A ladder of bounds on the lowest ¹A₁g, ³Eu and ¹Eu levels of H₅³⁺ (centred square, R = 1.25 bohr)

Two electrons move in the continuum around fixed nuclei: H(2), H(3), H(4) and H(5) go round a square, at a distance R from H(1) at its centre, where R = 1.25. In atomic units Ĥ = h₁ + h₂ + 1/r₁₂, with h = −∇²/2 − 1/r_H(1) − 1/r_H(2) − 1/r_H(3) − 1/r_H(4) − 1/r_H(5). Energies omit the nuclear repulsion, 4·1/1.25 + 4·1/1.7678 + 2·1/2.5 ≈ 6.263. The point group is D4h, with H(1) at (0, 0, 0) and H(2) at (1.25, 0, 0) and the others placed by symmetry. In each of the sectors ¹A₁g (totally symmetric), ³Eu (transforming like x) and ¹Eu, the levels are E₀ ≤ E₁ ≤ …, with each multiplet counted once. Enclose E₀.

Bounds are rounded outwards (lower ones and ρ down, upper ones up). Percentage gaps come from the printed numbers.

The simplest bound unites the centres. With the hydrogen-like g_A = −∇²/2 − 5/r_A, h = (1/5)g_H(1) + (1/5)g_H(2) + (1/5)g_H(3) + (1/5)g_H(4) + (1/5)g_H(5), so dropping the repulsion and filling each g's shells gives at least −25 for singlets (1s²) and −15.625 for triplets (1s 2s). The states of h below −0.65 are counted by the eigenvalues above 1 of its Birman–Schwinger kernel. Expanding that in 1425 Sturmians, with a bound on the rest, shows that eigenvalue number 29 is at most 0.967, so there are only 28: 5×a₁g + 5×eu + 3×a₂u + 2×b₁g + 2×b₂g + 2×eg + b₂u + b₁u. Gaussian orbitals |i⟩ approximate those, and a₂u + 2×a₁g + b₁g + 2×eu + b₂g + eg more allow for correlation. Bounds on their residuals prove h ≥ Σ eᵢ|i⟩⟨i| − 0.65(1 − P), where P projects on all 39. These are the main ones used below, with their radius about the centre of charge, their mean inverse distance from each kind of centre (which shows where they sit) and their e:

orbital | √⟨r²⟩ | ⟨1/r_H(1)⟩ | ⟨1/r_H(2)⟩ | e
1a₁g | 1.10 | 1.36 | 0.80 | −3.490
1eu | 1.59 | 0.77 | 0.76 | −2.422
2a₁g | 2.3 | 0.82 | 0.53 | −1.673
3a₁g | 2.6 | 0.47 | 0.44 | −1.236
2eu | 3.4 | 0.40 | 0.38 | −1.137
3eu | 3.5 | 0.35 | 0.36 | −0.838
4eu | 4.0 | 0.30 | 0.29 | −0.756

¹A₁g has 7·8/2 (a₁g⊗a₁g) + 7·8/2 (eu⊗eu) + 4·5/2 (a₂u⊗a₂u) + 3·4/2 (b₁g⊗b₁g) + 3·4/2 (b₂g⊗b₂g) + 3·4/2 (eg⊗eg) + 1·2/2 (b₂u⊗b₂u) + 1·2/2 (b₁u⊗b₁u) = 86 configurations. ³Eu has 7·7 (a₁g⊗eu) + 7·3 (eu⊗b₁g) + 7·3 (eu⊗b₂g) + 4·3 (a₂u⊗eg) + 3·1 (eg⊗b₂u) + 3·1 (eg⊗b₁u) = 109 configurations. ¹Eu has 7·7 (a₁g⊗eu) + 7·3 (eu⊗b₁g) + 7·3 (eu⊗b₂g) + 4·3 (a₂u⊗eg) + 3·1 (eg⊗b₂u) + 3·1 (eg⊗b₁u) = 109 configurations. Without repulsion a configuration has its bare energy, the sum of its e. A state with an electron outside P is only known to lie above −3.490 − 0.65 = −4.140, a ceiling on every bound from these orbitals. Bazley's projection restores part of the repulsion: by Cauchy–Schwarz, 1/r₁₂ is at least the operator that is (Q r₁₂ Q)⁻¹ on a set Q of configurations and 0 elsewhere, so that replacement lowers every level.

Alone in Q, a configuration is lifted by 1/⟨r₁₂⟩, which is less than its true ⟨1/r₁₂⟩, while the others stay at their bare energies. The lowest few are:

sector | configuration | bare | ⟨r₁₂⟩ | bare + 1/⟨r₁₂⟩ | ⟨1/r₁₂⟩
¹A₁g | (1a₁g)² | −3.490 − 3.490 = −6.980 | 1.420 | −6.28 | 0.917
¹A₁g | 1a₁g 2a₁g | −3.490 − 1.673 = −5.163 | 2.260 | −4.72 | 0.670
¹A₁g | (1eu)² | −2.422 − 2.422 = −4.844 | 2.008 | −4.35 | 0.725
¹A₁g | 1a₁g 3a₁g | −3.490 − 1.236 = −4.726 | 2.657 | −4.35 | 0.462
³Eu | 1a₁g 1eu | −3.490 − 2.422 = −5.912 | 2.039 | −5.42 | 0.563
³Eu | 1a₁g 2eu | −3.490 − 1.137 = −4.627 | 3.337 | −4.33 | 0.357
³Eu | 1a₁g 3eu | −3.490 − 0.838 = −4.328 | 3.428 | −4.04 | 0.342
³Eu | 1a₁g 4eu | −3.490 − 0.756 = −4.246 | 3.893 | −3.99 | 0.294
¹Eu | 1a₁g 1eu | −3.490 − 2.422 = −5.912 | 1.536 | −5.26 | 0.844
¹Eu | 1a₁g 2eu | −3.490 − 1.137 = −4.627 | 3.314 | −4.33 | 0.400
¹Eu | 1a₁g 3eu | −3.490 − 0.838 = −4.328 | 3.424 | −4.04 | 0.350
¹Eu | 1a₁g 4eu | −3.490 − 0.756 = −4.246 | 3.892 | −3.99 | 0.296

With Q made of all configurations of the lowest orbitals (17 s in all), each sector's first two levels are bounded as follows:

orbitals | size of Q in ¹A₁g | E₀ ≥ | E₁ ≥ | size of Q in ³Eu | E₀ ≥ | E₁ ≥ | size of Q in ¹Eu | E₀ ≥ | E₁ ≥
1 | 1 | −6.276 | −5.163 | 0 | −5.912 | −4.627 | 0 | −5.912 | −4.627
3 | 2 | −6.252 | −5.163 | 1 | −5.422 | −4.627 | 1 | −5.261 | −4.627
4 | 3 | −6.248 | −5.163 | 1 | −5.422 | −4.627 | 1 | −5.261 | −4.627
5 | 4 | −6.247 | −5.163 | 2 | −5.418 | −4.627 | 2 | −5.248 | −4.627
7 | 7 | −6.221 | −4.726 | 4 | −5.403 | −4.627 | 4 | −5.244 | −4.627
12 | 13 | −6.216 | −4.672 | 11 | −5.396 | −4.328 | 11 | −5.224 | −4.328
17 | 24 | −6.209 | −4.656 | 23 | −5.393 | −4.317 | 23 | −5.222 | −4.303
28 | 47 | −6.208 | −4.653 | 55 | −5.391 | −4.310 | 55 | −5.215 | −4.294
33 | 66 | −6.188 | −4.626 | 78 | −5.387 | −4.308 | 78 | −5.210 | −4.293
39 | 86 | −6.177 | −4.616 | 109 | −5.377 | −4.297 | 109 | −5.181 | −4.275

For a normalized ψ of K symmetrized correlated Gaussians, λ = ⟨Ĥ⟩ is an upper bound and r = (Ĥ − λ)ψ is the residual. If λ < ρ ≤ E₁, then (Ĥ − E₀)(Ĥ − ρ) ≥ 0, which gives Temple's E₀ ≥ λ − ‖r‖²/(ρ − λ). Even with half its kinetic energy, h is certified to stay above −4.3. So with T the electrons' kinetic energy and any s > 0, Ĥ + c ≥ (T + s)/2 for c = 8.6 + s/2. Dividing the product by Ĥ + c discounts the residual's short wavelengths, and gives the weighted bound E₀ ≥ λ − μ(ρ + c)/(ρ − λ) for a certified μ ≥ 2⟨r|(T + s)⁻¹|r⟩. Both norms are rounded up far enough to cover the rounding of λ.

¹A₁g has ρ = −4.616, s = 2 and c = 9.6:

K | λ | ‖r‖² | μ | Temple's bound | weighted bound | seconds
2 | −6.083 | 1.65 | 0.137 | −7.21 | −6.549 | 0.09
4 | −6.129 | 1.16 | 0.0427 | −6.896 | −6.270 | 0.2
8 | −6.1428 | 0.565 | 0.00965 | −6.513 | −6.1744 | 0.5
16 | −6.14619 | 0.365 | 0.00220 | −6.385 | −6.15336 | 1.1
32 | −6.146968 | 0.152 | 0.000263 | −6.2463 | −6.147825 | 3.2
64 | −6.1470591 | 0.0486 | 2.53×10⁻⁵ | −6.1789 | −6.1471415 | 11
128 | −6.14706765 | 0.0208 | 2.17×10⁻⁶ | −6.1607 | −6.14707472 | 50

In the last row ρ − λ = 1.53106765, so the weighted bound subtracts 2.17×10⁻⁶·4.984/1.53106765 ≤ 0.00000707.

³Eu has ρ = −4.297, s = 2 and c = 9.6:

K | λ | ‖r‖² | μ | Temple's bound | weighted bound | seconds
4 | −5.339 | 1.26 | 0.0619 | −6.55 | −5.655 | 0.2
8 | −5.3612 | 0.727 | 0.0179 | −6.045 | −5.4504 | 0.4
16 | −5.3671 | 0.428 | 0.00518 | −5.768 | −5.3928 | 0.7
32 | −5.36911 | 0.205 | 0.000896 | −5.561 | −5.37355 | 1.7
64 | −5.369431 | 0.0719 | 0.000106 | −5.4365 | −5.369956 | 7.2
128 | −5.3694672 | 0.0358 | 1.39×10⁻⁵ | −5.4029 | −5.3695360 | 29
256 | −5.36947190 | 0.0144 | 1.97×10⁻⁶ | −5.3829 | −5.36948165 | 110

In the last row ρ − λ = 1.07247190, so the weighted bound subtracts 1.97×10⁻⁶·5.303/1.07247190 ≤ 0.00000975.

¹Eu has ρ = −4.275, s = 2 and c = 9.6:

K | λ | ‖r‖² | μ | Temple's bound | weighted bound | seconds
4 | −5.111 | 1.36 | 0.0821 | −6.74 | −5.634 | 0.2
8 | −5.137 | 0.884 | 0.0287 | −6.17 | −5.315 | 0.3
16 | −5.1481 | 0.557 | 0.00772 | −5.787 | −5.1952 | 1
32 | −5.15082 | 0.252 | 0.00128 | −5.439 | −5.15861 | 2.5
64 | −5.15126 | 0.121 | 0.000185 | −5.290 | −5.15239 | 7.5
128 | −5.151330 | 0.0454 | 2.15×10⁻⁵ | −5.2032 | −5.151461 | 27
256 | −5.1513378 | 0.0182 | 3.25×10⁻⁶ | −5.1722 | −5.1513576 | 100

In the last row ρ − λ = 0.8763378, so the weighted bound subtracts 3.25×10⁻⁶·5.325/0.8763378 ≤ 0.0000198.

Here are the lower bounds together. In brackets is each one's gap to the best upper bound, relative to the ionization energy (the ion's ground energy, from a separate trial function, less this level's upper bound: −3.489 + 6.147 = 2.658 for ¹A₁g, −3.489 + 5.369 = 1.880 for ³Eu, −3.489 + 5.151 = 1.662 for ¹Eu).

method | ¹A₁g | ³Eu | ¹Eu
united centres | −25 (709%) | −15.625 (546%) | −25 (1194%)
bare | −6.980 (31%) | −5.912 (29%) | −5.912 (46%)
Bazley, one configuration | −6.276 (4.9%) | −5.422 (2.8%) | −5.261 (6.6%)
Bazley, 39 orbitals | −6.177 (1.1%) | −5.377 (0.40%) | −5.181 (1.8%)
Temple | −6.1607 (0.51%) | −5.3829 (0.71%) | −5.1722 (1.3%)
weighted | −6.14707472 (0.00027%) | −5.36948165 (0.00052%) | −5.1513576 (0.0012%)
E₀ ∈ | [−6.14707472, −6.14706765] | [−5.36948165, −5.36947190] | [−5.1513576, −5.1513378]

³Eu − ¹A₁g is in [0.77758600, 0.77760282], and the first row whose bound on ³Eu proves that order is "bare". ¹Eu − ¹A₁g is in [0.99571005, 0.99573692], and the first row whose bound on ¹Eu proves that order is "bare". Adding at least 6.262 for the centres puts ¹A₁g above 0.114, at least 1.114 above separated ground-state H + H + H⁺ + H⁺ + H⁺ (−1/2 − 1/2 = −1). Adding at least 6.262 for the centres puts ³Eu above 0.892, at least 1.892 above separated ground-state H + H + H⁺ + H⁺ + H⁺. The lowest triplet is ³Eu, as the same methods give ³A₂u ≥ −4.864, ³A₁g ≥ −4.708, ³B₁g ≥ −4.662 and at least −4.410 in every other sector. The last trial functions have these means, which are not bounds (Σ runs over the electrons, and equivalent centres are averaged):

state | kinetic energy | r₁₂ | 1/r₁₂ | Σ1/r_H(1) | Σ1/r_H(2)
¹A₁g | 1.841 | 1.66 | 0.754 | 2.468 | 1.569
³Eu | 2.232 | 2.19 | 0.520 | 2.019 | 1.525
¹Eu | 2.149 | 1.83 | 0.682 | 2.037 | 1.486